Quantum bond vibrations in a C₁₅H₁₃⁺ skeleton with one five-membered ring and one eight-membered ring

In a Su–Schrieffer–Heeger model without Coulomb terms, 14 π electrons in all, each of spin ½, move on 15 carbon atoms, bonded along 1–2–3–4–5–6–7–8–9–10–11–12–13–14–10, 3–15, 4–11. The one-electron matrix h has −t on each of the 16 bonds, and each t is the coordinate of its own untruncated oscillator, with the potential (t − 1)²/κ and the quantum ω. In units of an unstrained bond's hopping, κ = 0.6 and ω = 0.05. Enclose the ground energy E, counted from the free oscillators' zero-point energy.

Bounds are rounded outwards (lower ones down, upper ones up), and both terms of a bond's energy are rounded so as to lower it. The tables' gaps come from the printed numbers.

At t = 1, det(x + h) = x(x − 1)(x² + x − 1)²(x⁹ − x⁸ − 12x⁷ + 10x⁶ + 49x⁵ − 29x⁴ − 81x³ + 19x² + 48x + 10). The occupied Hückel levels are −2.387, −1.916, −1.712, −1.343, −1.000, −0.618, −0.618, which before rounding give −19.190. A Lewis structure that doubles 1–2, 3–4, 5–6, 7–8, 9–10, 11–12, 13–14, at t = 1.6, gives E ≤ −7·2.6 = −18.2.

At any geometry the electrons' energy is at least −tr|X| − μ, with X = h − μ, and tr|X| ≤ tr(A + XA⁻¹X)/2 for every matrix A > 0. That is quadratic in the t's, so H lies above a set of softened harmonic oscillators. For μ = 0 and a diagonal A, each atom adds −A/2. A bond gains −ct², with c the mean of 1/A on its two atoms, and its ground energy is −c/(1 − κc) + (ω/2)(√(1 − κc) − 1).
A = 2.1, as in McClelland's bound, gives E ≥ −15·1.05 − 16(0.6667 + 0.0039) = −26.4796. Better, take A = 1.5 on the two atoms with one bond, 2 on the nine atoms with two bonds and 2.4 on the four atoms with three bonds:
one bond of type 1–2: c = 7/12, 1 − κc = 13/20, energy −0.8975 − 0.0049
one bond of type 1–3: c = 13/24, 1 − κc = 27/40, energy −0.8025 − 0.0045
six bonds of type 2–2: c = 1/2, 1 − κc = 7/10, energy −0.7143 − 0.0041
five bonds of type 2–3: c = 11/24, 1 − κc = 29/40, energy −0.6322 − 0.0038
three bonds of type 3–3: c = 5/12, 1 − κc = 3/4, energy −0.5556 − 0.0034
So E ≥ −(2·1.5 + 9·2 + 4·2.4)/2 − 1·0.9024 − 1·0.807 − 6·0.7184 − 5·0.636 − 3·0.559 = −26.1768.

From above, relaxing the bonds to t = 1 + κp, with p the bond order, moves the levels to −3.16, −2.58, −2.36, −1.90, −1.38, −1.00, −0.91, at an elastic cost of 3.701. From the unrounded levels, that determinant gives E ≤ −22.856, and mixing in states with one phonon and one electron–hole pair gives E ≤ −22.882 (40 ms). The unrounded levels' HOMO–LUMO gap goes from 0.618 to 1.000. The tables give upper minus lower bound relative to the upper bound's gain over Hückel, here 3.692. The choice A = |X|, with μ at the Fermi level, makes the inequality exact at one geometry. At the relaxed one its diagonal is 1.47, 1.88, 2.16, 2.02, 1.75, 1.79, 1.77, 1.79, 1.74, 2.04, 2.01, 1.72, 1.79, 1.71, 1.32. The first two rows are worked above, and each later bound is a separate certificate with a full matrix A.
A | E ≥ | gap
a number | −26.4796 | 97%
by number of bonds | −26.1768 | 89%
|X| with every t ≈ 1.36 | −23.348 | 13%
|X| at the relaxed geometry | −22.976 | 2.5%
optimized (60 ms) | −22.974 | 2.5%

At the relaxed geometry the comparison potential touches the true one and is convex, so for classical nuclei that geometry is the global minimum (to 10⁻⁶ in energy). The optimized A leaves frequencies of 0.55, 0.56, 0.60, 0.61, 0.64, 0.65, 0.69, 0.71, 0.73, 0.75, 0.77, 0.79, 0.82, 0.83, 0.85, 0.86 times ω. Against the determinant it loses 0.118, 1.3% of that in the potential's minimum and 98.7% in zero-point energy, while the phonon admixture gains 0.026. Uncertified:
bonds | Hückel p | relaxed t | mean t in the lower bound
1–2 | 0.91 | 1.56 | 1.56
2–3 | 0.41 | 1.20 | 1.20
3–4 | 0.43 | 1.23 | 1.23
3–15 | 0.79 | 1.51 | 1.50
4–5 | 0.52 | 1.31 | 1.31
4–11 | 0.55 | 1.35 | 1.34
5–6 | 0.70 | 1.43 | 1.43
6–7 | 0.56 | 1.32 | 1.32
7–8 | 0.68 | 1.42 | 1.42
8–9 | 0.58 | 1.34 | 1.34
9–10 | 0.62 | 1.39 | 1.38
10–11 | 0.34 | 1.17 | 1.18
10–14 | 0.59 | 1.35 | 1.35
11–12 | 0.63 | 1.38 | 1.38
12–13 | 0.63 | 1.37 | 1.37
13–14 | 0.65 | 1.40 | 1.40

one change | range of relaxed t | E ≥, relaxed A | E ≥, optimized A | E ≤ | gap
ω = 0.03 | as above | −22.928 | −22.928 | −22.872 | 1.5%
ω = 0.3 | as above | −23.567 | −23.519 | −22.990 | 14%
ω = 0.5 | as above | −24.041 | −23.922 | −23.060 | 22%
ω = 1 | as above | −25.224 | −24.846 | −23.197 | 41%
κ = 0.1 | 1.03 to 1.09 | −19.820 | −19.820 | −19.801 | 3.1%
κ = 0.2 | 1.06 to 1.18 | −20.450 | −20.449 | −20.414 | 2.9%
κ = 0.3 | 1.09 to 1.28 | −21.080 | −21.079 | −21.029 | 2.7%
κ = 1.2 | 1.29 to 2.15 | unstable | −26.798 | −26.626 | 2.3%
κ = 1.5 | 1.33 to 2.44 | unstable | −28.763 | −28.515 | 2.7%